One electron on the bare nuclei of C₄H₄S (SMILES C#C/C=C/S)

The 9 nuclei of C₄H₄S are fixed by this idealized Z-matrix, in bohr and degrees:
C1
C2 C1 2.25
C3 C2 2.7 C1 180
C4 C3 2.55 C2 121
S5 C4 3.25 C3 122 C2 180
H6 C1 2 C2 180
H7 C3 2.05 C2 118 C4 180
H8 C4 2.05 C3 121 C2 0
H9 S5 2.55 C4 98 C3 180
One nonrelativistic electron in ℝ³ has H = −½Δ − Σ Zᵢ/rᵢ in atomic units. We enclose the deepest levels of this ion, C₄H₄S⁴³⁺.

Bounds are rounded outwards (lower ones down, upper ones up). Percentages come from the printed numbers.

Near a nucleus Z, the other 8 attract by Φ + U₁ + U₂ + …, where the multipole Uₗ has the angular mean square (Mₗrˡ)²/(2l+1), so M₁ is the field. Its 1s level should be near e = −Z²/2 − Φ. Distances are shown rounded, but all sums use them unrounded.
S5: Φ = 6/9.77 + 6/7.60 + 6/5.08 + 6/3.25 + 1/11.7 + 1/5.42 + 1/4.56 + 1/2.55 ≈ 5.311, so e ≈ −133.311. The fields, 0.57 from C4, 0.23 from C3, 0.15 from H9, 0.10 from C2 and 4 more, combine to M₁ = 0.992; M₂ = 0.223 and M₃ = 0.071.

Cutting space into disjoint balls and their exterior, with Neumann conditions, lowers every level. For a nucleus alone in a ball of radius d, the slopes of hydrogen's regular s and p solutions at Zd give floors, in units of Z²: S (d = 1) has its first two levels above −0.501×256 and −0.126×256; C (d = 0.7) has no level under −0.522×36; H (d = 0.6) has no level under −2.557. In S5's ball the others attract by at most Σ Z/(distance − 1) ≈ 6/8.77 + 6/6.60 + 6/4.08 + 6/2.25 + 1/10.7 + 1/4.42 + 1/3.56 + 1/1.55, which rounds up to 7.0. The exterior's potential is harmonic, so it is lowest on some ball's surface. For each ball, here are that attraction, the floors under its first two levels, and the floor under the potential on its surface.
ball | others | first | second | surface
C1 | 9.3 | −28.1 | – | −17.9
C2 | 11.7 | −30.5 | – | −20.3
C3 | 12.7 | −31.5 | – | −21.3
C4 | 13.6 | −32.4 | – | −22.2
S5 | 7.0 | −135.3 | −39.3 | −23.0
H8 (the worst H) | 12.9 | −15.5 | – | −14.6
So at most one level lies under ρ = −39.3, set by S5's second level, and the ground energy is at least −135.3, against −968 for the united atom. The balls tried give no ρ a full hartree above the 1s levels of C, so those aren't enclosed.

With that count, Temple's lower bound lies about σ²/(−39.3 − e) under the energy of a trial function with variance σ². A plain 1s has σ² ≈ M₁²/Z² + 9M₂²/2Z⁴ + 45M₃²/Z⁶. The factor 1 + Σ Uₗ(1/(lZ²) + r/((l+1)Z)), over l ≤ L, cancels those multipoles and gains about 9M₁²/4Z⁴ + 15M₂²/2Z⁶ + 525M₃²/8Z⁸.
S5: σ² ≈ 0.992²/256 + 0.223²/14564 + 0.071²/372827 ≈ 0.0038, and with every remainder bounded it is at most 0.0039, costing 0.0039/94.0 = 4.1×10⁻⁵. Polarizing gains 3.4×10⁻⁵ + 2.2×10⁻⁸ + 7.7×10⁻¹¹, and leaves σ² ≤ 3.7×10⁻⁶, 2.3×10⁻⁸, 8.4×10⁻⁹ for L = 1, 2, 3.

Temple's and Ritz's bounds take 80 ms of interval arithmetic. The table has the level's enclosure without polarization, its widths before rounding as L grows, and the best enclosure.
level | near | L=0 | widths at L=1, 2, 3 | best | width/Φ
1 | S5 | [−133.310662, −133.310620] | 4×10⁻⁸, 2×10⁻¹⁰, 9×10⁻¹¹ | [−133.310654397, −133.310654396] | 2×10⁻⁸%

To more digits S5's e is in [−133.3106206, −133.3106205], so level 1 lies between 3.37×10⁻⁵ and 3.39×10⁻⁵ below it. The balls' −135.3 was 1.5% too low.